Free energy of the hard-core lattice gas on the close-packed triangular bilayer

The infinite close-packed triangular bilayer has sites A and B in each cell (x,y). The bonds are A–A(1,0), A–A(0,1), A–A(1,−1), A–B, A–B(−1,0), A–B(0,−1), B–B(1,0), B–B(0,1), B–B(1,−1) and their translates, where a bare letter means cell 0. Each site holds n = 0 or 1 particles. The Boltzmann weight has a factor (1 − nᵢnⱼ) for each bond and (2/3)^nᵢ for each site. Z sums these weights on a box of N sites with free boundaries. Bound p = lim (ln Z)/N, which is −βf per site.

Bounds are rounded outwards (lower ones down, upper ones up). Gaps and percentages come from the printed numbers.

Label sublattices by x − y mod 3, and give the states 0, 1 independent probabilities (1, 0) on A, B₀ and B₁; (3/5, 2/5) on B₂, which breaks no exclusion. By Gibbs–Bogoliubov, p is at least any state's entropy plus its mean log weight, here 0.1122 + (1/15) ln(2/3), so p ≥ 0.0851.

Order the sites by y, then x, then letter, and write the weight as a product of one factor W per site, which depends on that site and on a few earlier ones, its shield. Summing over the last site turns its W into a number R(shield), and so on backwards, so each site multiplies Z by between min R and max R. Moving a positive factor from some sites in one W to their translates in another leaves p unchanged, and can make R more even. Each site is numbered 0, and its shield 1, 2, … is the first k of its list, but always includes those before the semicolon, with which it interacts.
A: B(−1,0), A(−1,0), A(1,−1), B(0,−1), A(0,−1); B(1,−1), A(2,−1), B(2,−1), B(−2,0), A(3,−1), A(−2,0), B(3,−1), B(−3,0), A(4,−1)
B: A, B(−1,0), B(1,−1), B(0,−1); B(2,−1), A(2,−1), A(1,−1), A(3,−1), A(−1,0), B(3,−1), B(−2,0), A(4,−1), A(−2,0), B(4,−1)
States that break an exclusion within the shield cannot occur, and are left out.

With nothing moved, only the sites that interact with site 0 matter.
A: With the exclusion already obeyed on 1–2, 1–4, 3–4, 2–5, 3–5 and 4–5, W = (1 − n₀n₁)(1 − n₀n₂)(1 − n₀n₃)(1 − n₀n₄)(1 − n₀n₅) · (2/3)^n₀, so R(00000) = 1 + 2/3 = 5/3, and otherwise R = 1.
B: With the exclusion already obeyed on 1–2, 1–4, 2–4 and 3–4, W = (1 − n₀n₁)(1 − n₀n₂)(1 − n₀n₃)(1 − n₀n₄) · (2/3)^n₀, so R(0000) = 1 + 2/3 = 5/3, and otherwise R = 1.
Hence 1 × 1 ≤ e^(2p) ≤ 5/3 × 5/3, and 0.000 ≤ p ≤ 0.511.

At k = 4, move factors from 2 of A to 0 of A; 3 of A to 0 of A; 5 of A to 0 of A; 1 of A to 0 of B; 4 of A to 0 of B and 4 of B to 0 of B.
A: With the exclusion already obeyed on 1–2, 1–4, 3–4, 2–5, 3–5 and 4–5, W = (1 − n₀n₁)(1 − n₀n₂)(1 − n₀n₃)(1 − n₀n₄)(1 − n₀n₅) · (2/3)^n₀ · (5/6)^(3n₀ − n₁ − n₂ − n₃ − n₄ − n₅), so R(00000) = 1 + 125/324 = 449/324, R(01010) = R(01100) = R(10001) = R(10100) = 36/25, and otherwise R = 6/5.
B: With the exclusion already obeyed on 1–2, 1–4, 2–4 and 3–4, W = (1 − n₀n₁)(1 − n₀n₂)(1 − n₀n₃)(1 − n₀n₄) · (2/3)^n₀ · (5/6)^(2n₀) · (3/4)^(n₀ − n₄), so R(0000) = 1 + 25/72 = 97/72, R(0001) = 4/3, and otherwise R = 1.
Hence 6/5 × 1 ≤ e^(2p) ≤ 36/25 × 97/72, and 0.091 ≤ p ≤ 0.332.

Next, arbitrary moved factors are optimized for each side separately, the lower one by a local search. The upper bound is then the Markov entropy decomposition, which replaces the entropy per site by that of a site given its shield. Gaps are relative to Δ ≈ 0.232, the midpoint of the best bounds.
k | shield states | p ≥ | p ≤ | gap/Δ | time
4 | 17 | 0.220 | 0.264 | 19% | 0.06 s
5 | 21 | 0.220 | 0.264 | 19% | 0.06 s
6 | 30 | 0.220 | 0.255 | 15% | 0.06 s
7 | 41 | 0.222 | 0.236 | 6.0% | 0.07 s
8 | 60 | 0.2258 | 0.2357 | 4.3% | 0.06 s
10 | 126 | 0.2297 | 0.2340 | 1.9% | 0.09 s
12 | 276 | 0.2312 | 0.2332 | 0.86% | 0.1 s
14 | 593 | 0.23150 | 0.23215 | 0.28% | 0.4 s

Adding A(2,−1) for A and A(1,−1) for B at k = 7 divides the gap by 2.5, while adding B(2,−1) for B at k = 5 doesn't change it to the digits shown. The Bethe approximation, 0.2460, lies 6.0% of Δ above the best upper bound. At k = 14, the upper bound is 0.511 with nothing moved, 0.2640 with one-site factors, 0.23357 with pairs and 0.23215 with triples, as with all factors.

The local distribution that attains the k = 14 upper bound has, uncertified, ⟨nᵢ⟩ = 0.118, against 0.067 in the product state. With the weight (2/3)^(nᵢ) changed to w^(nᵢ), w = 20/33 gives p ≤ 0.22110 and w = 11/15 gives p ≤ 0.24351. As p is convex in ln w, with slope ⟨nᵢ⟩, chords to p ≥ 0.23150 prove 0.109 ≤ ⟨nᵢ⟩ ≤ 0.127, averaged over sites. For the entropy s = p − ⟨nᵢ⟩ ln(2/3) that means 0.2756 ≤ s ≤ 0.2837, out of ln 2 = 0.693.